The monomer–dimer gas on the stacked Lieb lattice with two types of bond

The infinite stacked Lieb lattice has sites A, B and C in each cell (r₁,r₂,r₃). With a bare letter meaning cell 0, the bonds of type 1 are the translates of A–B, A–B(−1,0,0), A–C, A–C(0,−1,0), B–B(0,0,1) and C–C(0,0,1); those of type 2 are the translates of A–A(0,0,1). Dimers cover bonds, no two sharing a site, with activity 3z on type 1 and z on type 2, where z = 1/2. Bound the pressure p = lim (ln Z)/N per site.

Bounds are rounded outwards (lower ones down, upper ones up), and the gaps between them come from the printed numbers.

By Heilmann–Lieb the matching polynomial's roots are real, with squares x ≤ 4×13 = 52, as a path continues along bonds of total weight at most 13. So p is the mean of g(x) = ½ ln(1 + (1/2)x), whose derivatives alternate in sign. By Godsil, ⟨xᵏ⟩ counts closed walks of length 2k on the tree of self-avoiding paths, each outward step weighted by its activity over z.

From A, the paths of 1, 2, … steps weigh 14, 134, 1286, 12446, 119726, and the closed walks of 2, 4, … steps 14, 14² + 4×3×9 + 2×13 = 330, 14³ + 2×14×134 + 4×3×9² + 2×13² + 1286 = 9092, then 270994 and 8475372.
From B or C, the paths of 1, 2, … steps weigh 12, 120, 1200, 11460, 110388, and the closed walks of 2, 4, … steps 12, 12² + 2×3×11 + 2×3×9 = 264, 12³ + 2×12×120 + 2×3×11² + 2×3×9² + 1200 = 7020, then 205068 and 6335268.
With four rings of 4 bonds per cell, of total weight 108, the mean first departs from that on the tree of all non-reversing paths at k = 4: 681994/3 − 8×108/3 = 681130/3.

For k = 0, 1, …, the moments mₖ = ⟨xᵏ⟩ begin 1, 38/3, 286, 23132/3, 681130/3, 7048636, 226679132, 7475477416. The means of (52 − x)xᵏ begin 118/3, 1118/3, 21484/3, 521734/3, 14272852/3, 139849940.

A Gauss, Radau or Lobatto rule replaces the spectrum by a few weighted nodes with the same moments up to order K, fixing none, one or both ends of x's range as nodes. The others are the roots of a polynomial that is orthogonal under the weight which vanishes at those ends. The rule integrates a Hermite interpolant of g, whose remainder has one sign, so rules with a node at 0 give lower bounds and the others upper bounds.
K = 1: Lobatto gives (59/78) g(0) + (19/78) g(52), so p ≥ 0.401.
   Gauss gives g(38/3), so p ≤ 0.997.
K = 2: Radau gives (565/1287) g(0) + (722/1287) g(429/19), so p ≥ 0.703.
   Radau gives 0.9249 g(559/59) + (565/7527) g(52) ≈ 0.808 + 0.124, so p ≤ 0.932.
K = 3: Lobatto gives 0.3835 g(0) + 0.5915 g(19.22) + 0.02498 g(52) ≈ 0 + 0.6985 + 0.0412, so p ≥ 0.739.
   Gauss, from the roots of 565x² − 18396x + 71426, gives 0.6534 g(4.506) + 0.3466 g(28.05) ≈ 0.385 + 0.470, so p ≤ 0.855.
K = 4: Radau, from the roots of 35713x² − 1508921x + 12330029, gives 0.2783 g(0) + 0.48923 g(11.074) + 0.2325 g(31.18) ≈ 0 + 0.4593 + 0.3265, so p ≥ 0.785.
   Radau, from the roots of 321297x² − 9386375x + 30434089, gives 0.59922 g(3.715) + 0.39243 g(25.50) + 0.0083452 g(52) ≈ 0.315 + 0.514 + 0.014, so p ≤ 0.843.

Gaps are relative to the last row's midpoint, p ≈ 0.811, and K = 9 is skipped.
K | p ≥ | p ≤ | gap/p
5 | 0.792 | 0.824 | 3.9%
6 | 0.803 | 0.821 | 2.2%
7 | 0.8058 | 0.8153 | 1.2%
8 | 0.8090 | 0.8143 | 0.65%
10 | 0.8105 | 0.8124 | 0.23%
These rules and 10 exact moments took 0.4 s. The Mayer series begins 19/6 − 143/8 + 5783/36 − 340565/192 ≈ −1628, with growing terms. Over a range of z, K = 8 gives:
z | p ≥ | p ≤
1/8 | 0.39965 | 0.39976
1/4 | 0.5862 | 0.5873
1/2 | 0.8090 | 0.8143
1 | 1.059 | 1.077
2 | 1.327 | 1.369
5 | 1.698 | 1.787

The covered share of the sites is ρ = ⟨zx/(1 + zx)⟩. Its derivatives in x alternate too, and the rules without the top node are Padé approximants. These are the first few.
ρ ≤ 38z/(3 + 38z) ≤ 0.8637
ρ ≥ 722z/(57 + 1287z) ≥ 0.5153
ρ ≤ (21470z + 214278z²)/(1695 + 55188z + 214278z²) ≤ 0.7761
ρ ≥ (1357094z + 26697244z²)/(107139 + 4526763z + 36990087z²) ≥ 0.6328
K = 10 gives 0.6928 ≤ ρ ≤ 0.7015. The Bethe approximation, which ignores rings, gives p ≈ 0.8107, and that is not excluded by the bounds.